Exactly solvable pieces for the spin-1/2 Heisenberg model on a 1/9-depleted square lattice, J = (1, 1/2, 1/4)

Spins 1/2 sit on an infinite square lattice with 1/9 of its sites removed. Its 2D cell has eight sites (A1 to A4, B1 to B4), and B1(1,0) is B1 shifted by (1,0) cells. Each cell's 14 bonds form three symmetry classes:
class 1, J₁ = 1: A1–B1(1,0), A1–B2, A2–B2(0,1), A2–B3(1,0), A3–B1, A3–B4, A4–B3, A4–B4(0,1) (making octagons)
class 2, J₂ = 1/2: B1–B3, B2–B4 (making dimers)
class 3, J₃ = 1/4: A1–A2, A1–A3, A2–A4, A3–A4 (making squares)
H = Σ J Sᵢ·Sⱼ counts each bond once, with ħ = 1. Bound the ground-state energy per site, e.

Decimal bounds are rounded outwards (lower ones down, upper ones up). Gaps and percentages come from the printed numbers.

Let cₖ be the mean of ⟨S·S⟩ over class k. The classes have 1, 1/4 and 1/2 bonds per site, so e = c₁ + (1/8)c₂ + (1/8)c₃. An operator inequality on a small piece, averaged over its symmetry copies, constrains c₁, c₂ and c₃ in any state. Minimizing e under such constraints gives a lower bound. A piece's sites are numbered as listed, and a sum of spins shares its letter with its quantum number.

Single bonds allow −3/4 ≤ c₁, c₂, c₃ ≤ 1/4, so e ≥ −15/16, with the optimum c = (−3/4, −3/4, −3/4).

Stars.
(a) On the two-arm star {A1, B2, B1(1,0)}, K = S₂+S₃ and T = S₁+K give S₁·K = (1/2)T(T+1) − (1/2)K(K+1) − 3/8, with minimum −1 at (K, T) = (1, 1/2) (next 0 at (0, 1/2), then 1/2 at (1, 3/2)). Its two bonds of class 1 give 2c₁ ≥ −1, which the last optimum's −3/2 violates.
(b) On the three-arm star {A1, A2, B2, B1(1,0)}, K = S₂+S₃+S₄ and T = S₁+K give S₁·K = (1/2)T(T+1) − (1/2)K(K+1) − 3/8, with minimum −5/4 at (K, T) = (3/2, 1) (next −3/4 at (1/2, 0), then 1/4 at (1/2, 1)). Its bonds 1–3, 1–4 (class 1) and 1–2 (class 3) give 2c₁ + c₃ ≥ −5/4, which the last optimum's −9/4 violates.
(c) The three-arm star {B1, A3, B3, A1(−1,0)} has the levels of (b). Its bonds 1–2, 1–4 (class 1) and 1–3 (class 2) give 2c₁ + c₂ ≥ −5/4, which the last optimum's −9/4 violates.
By (a), (b) and (c), e = (1/4)(2c₁) + (1/8)(2c₁ + c₃) + (1/8)(2c₁ + c₂) ≥ −1/4 − 5/32 − 5/32 = −9/16, now at c = (−1/2, −1/4, −1/4).

Complete multipartite pieces.
(d) On the square {A1, B4, A3, B2} (opposite corners first), K = S₁+S₂, L = S₃+S₄ and T = K+L give K·L = (1/2)T(T+1) − (1/2)L(L+1) − (1/2)K(K+1), with minimum −2 at (K, L, T) = (1, 1, 0) (next −1 at (1, 1, 1)). Its bonds 1–4, 2–3 (class 1), 2–4 (class 2) and 1–3 (class 3) give 2c₁ + c₂ + c₃ ≥ −2, which the last optimum's −3/2 satisfies.
They gain nothing, as c = (−1/2, −1/4, −1/4) still satisfies both inequalities kept for these pieces. The other is 4c₃ ≥ −2, from equal weights on the square {A1, A4, A2, A3} (opposite corners first).

Trial states give upper bounds.
Put A2, A3, B2 and B3 down and A1, A4, B1 and B4 up, reversing with each step along the first or second axis. Then 8 of 8, 2 of 2 and 4 of 4 bonds are antiparallel, so c = (−1/4, −1/4, −1/4) and e ≤ −5/16 = −0.3125.
On each antiparallel bond of class 1, with i up and j down, now apply exp(−2iθ SˣᵢSʸⱼ), and write s = sin θ, u = cos θ. These gates commute, and a partner of spin S shortens a site's mean spin by u^(2S). Summing 2S over a site's partners gives m = 2. With g = uᵐ⁻¹, a gated bond's ⟨S·S⟩ is multiplied by gᵢgⱼ + s(gᵢ + gⱼ), and any other's by u^(2S) for each partner that its ends don't share:
  c₁ = −(1/4)u² − (1/2)su
  c₂ = −(1/4)u⁴
  c₃ = −(1/4)u⁴
At s = 0.46, c ≈ (−0.4013, −0.1554, −0.1554) and e ≤ −0.4401.
Or isolate the bonds {A1, B1(1,0)}, {A2, B2(0,1)}, {A3, B4} and {A4, B3}, repeated in every cell. Rotation-averaged ground states make all other bonds vanish. So e ≤ (−4 × 3/4)/8 = −3/8 = −0.375.

Each row keeps the pieces above it, except in the last column. Gaps run from the exact fractions above to the −0.4401 of the gated state, relative to its magnitude.
pieces added | inequalities kept for these pieces (the strongest for each left side) | e ≥ | gap | e ≥ from these and single bonds
single bonds | 6 | −0.9375 | 113% | −0.9375
stars | 7 | −0.5625 | 28% | −0.5625
complete multipartite pieces | 2 | −0.5625 | 28% | −0.8125
The last column also rests on:
  for complete multipartite pieces, e = (3/4)c₁ + (1/8)(2c₁ + c₂ + c₃) ≥ −9/16 − 1/4 = −13/16
Of the inequalities kept in all rows together, four aren't printed above, as no bound in the table needs them.

So −0.5625 ≤ e ≤ −0.4401. The gated state leaves slack 0.1974 in (a), 0.2920 in (b) and 0.2920 in (c). Multiplied by 1/4, 1/8 and 1/8, that is 40%, 30% and 30% of the gap of 0.1224. With e ≤ −0.4401, single bonds and the lettered inequalities force −0.500 ≤ c₁ ≤ −0.255; c₂ ≥ −0.740; c₃ ≥ −0.740. Separable pairs have c₁ ≥ −1/4, so there are entangled bonds in class 1.

Varying J₂ alone also uses:
  2c₁ + 2c₃ ≥ −3/2, from equal weights on the four-arm star {A1, A2, A3, B2, B1(1,0)}
The bound is then a broken line:
J₂ | optimal c | e ≥
0 to 7/4 | (−1/2, −1/4, −1/4) | −17/32 − (1/16)J₂
7/4 to 2 | (−1/4, −3/4, −1/2) | −5/16 − (3/16)J₂